The best shape of cluster for the symmetric periodic Anderson model on the simple cubic lattice at n = 2

Spin-½ electrons move on an infinite three-dimensional lattice. Each site i also has a second orbital, labelled i′. The bond vectors, in the lattice basis, are (1,0,0), (0,1,0), (0,0,1). Each site has six bonds.

  H = −Σ_bonds t T_ij + Σ_sites [(U₂/2) q_i′² − v T_ii′],

with T_ij = Σ_σ (c†_iσ c_jσ + h.c.) and q_i = n_i − 1. Here t = 1, U₂ = 4 and v = 1.5. There are n = 2 electrons per site, and e is the ground-state energy per site.

Which of these clusters of four sites gives the highest lower bound on e? Sites are named by position, so 100 is the site at (1,0,0).
  (a) 000 001 010 101
  (b) 000 001 010 100
  (c) 000 001 010 011

Bounds are rounded outwards (lower ones down, upper ones up). Gaps come from the printed numbers.

Averaging a ground state over the lattice's symmetries keeps its energy and gives equivalent terms equal means. So if a cluster operator h has the same total coefficient, for each type of term, as one cell of H, then e = ⟨h⟩, which is at least the lowest level λ of h over all sectors of particle number and Sᶻ. Particle–hole symmetry makes a chemical potential unnecessary. A cluster's means refer to the lowest state of h, or to a mixture if there are several. A cell has three bonds, so with the sites numbered as listed, equal weights are:
cluster | bonds | shape | weight of a bond | of a site
(a) | 12 13 24 | path | 1 | 1/4
(b) | 12 13 14 | star | 1 | 1/4
(c) | 12 13 24 34 | 4-ring | 3/4 | 1/4

Upper bounds come from trial states. Uncorrelated sites, filled at random so as to minimize just the on-site terms, have energy about −2.1623. A Hartree–Fock state in a doubled cell (local spins up to 0.32 per orbital, hardly any net spin) gives e ≤ −2.8671. Separate rods holding 1/2 of the bonds, in matrix-product states of bond dimension 50, give e ≤ −2.6319. A gap is the distance from a lower bound to −2.8671, relative to the energy −2.1623 + 2.8671 = 0.7048 gained over the uncorrelated sites.

N lists the particle numbers in one optimal mixture, with uncertified probabilities.
cluster | equal weights | optimized weights | gap | N | seconds
(a) | −4.9662 | −4.7198 | 263% | 8 | 10
(b) | −4.6164 | −4.1141 | 177% | 5 (0.008), 6 (0.021), 7 (0.049), 8 (0.837), 9 (0.048), 10 (0.021), 11 (0.008), others (0.008) | 11
(c) | −4.1533 | −4.1533 | 182% | 8 | 3

Cluster (b) is best after optimization, while with equal weights (c) is best. More bonds do not settle it: (c) has 4, against 3 in (b). Reweighting helps (b) most, by 0.5023.

The weights of (a) round to
  h = −1.38(T_11′ + T_22′)/2 − 0.12(T_33′ + T_44′)/2 − 1.51 T_12 − 1.49(T_13 + T_24)/2 + 1.94(q_1′² + q_2′²)/2 + 0.06(q_3′² + q_4′²)/2.
With 0, 1, 2, … electrons the lowest levels are about 2.00, −0.16, −2.30, −3.40, −4.16, −4.44, −4.65, −4.689, −4.720, −4.689, −4.65, −4.44, −4.16, −3.40, −2.30, −0.16, 2.00. The proved minimum gives e ≥ −4.7198.

For (b), h is the sum over rows of the coefficient times the average of the operators.
operators | equal share | mean at equal shares (uncertified) | optimized coefficient, rounded
T_ii′, total −1.5:
  T_11′ | 1/4 | 0.48 | −1.5
  T_22′, T_33′, T_44′ | 3/4 | 1.40 | 0
q_i′², total 2:
  q_1′² | 1/4 | 0.07 | 2
  q_2′², q_3′², q_4′² | 3/4 | 0.27 | 0
The terms that leave no choice add −3(T_12 + T_13 + T_14)/3.
The levels are about 2.00, −1.07, −3.52, −4.114, −4.114, −4.114, −4.114, −4.114, −4.114, −4.114, −4.114, −4.114, −4.114, −4.114, −3.52, −1.07, 2.00. The proved minimum gives e ≥ −4.1141. Equal weights let ⟨T_22′⟩ exceed ⟨T_11′⟩ by 0.92, and the optimum brings both to about 0.91.

The gap 1.2470 of (b) splits among the terms of H by the difference of their uncertified means:
term | coefficient per site | mean in the bound | in the best trial state | part of the gap
T_ii′ | −1.5 | 0.910 | 1.285 | −0.563
T_ij | −3 | 1.019 | 0.513 | 1.518
q_i′² | 2 | 0.154 | 0.300 | 0.292

Two shapes can share H, each adding its own λ. Pairing (b) with (c) gives −4.1050. No other pair was tried.

Result: −4.1050 ≤ e ≤ −2.8671, a gap of 176%. The lower bound comes from pairing (b) with (c), by a separate certificate that is not shown.

With U₂ tripled, the optimized bounds become (a) −4.4924, (b) −3.7819 and (c) −3.6056, so now (c) is best.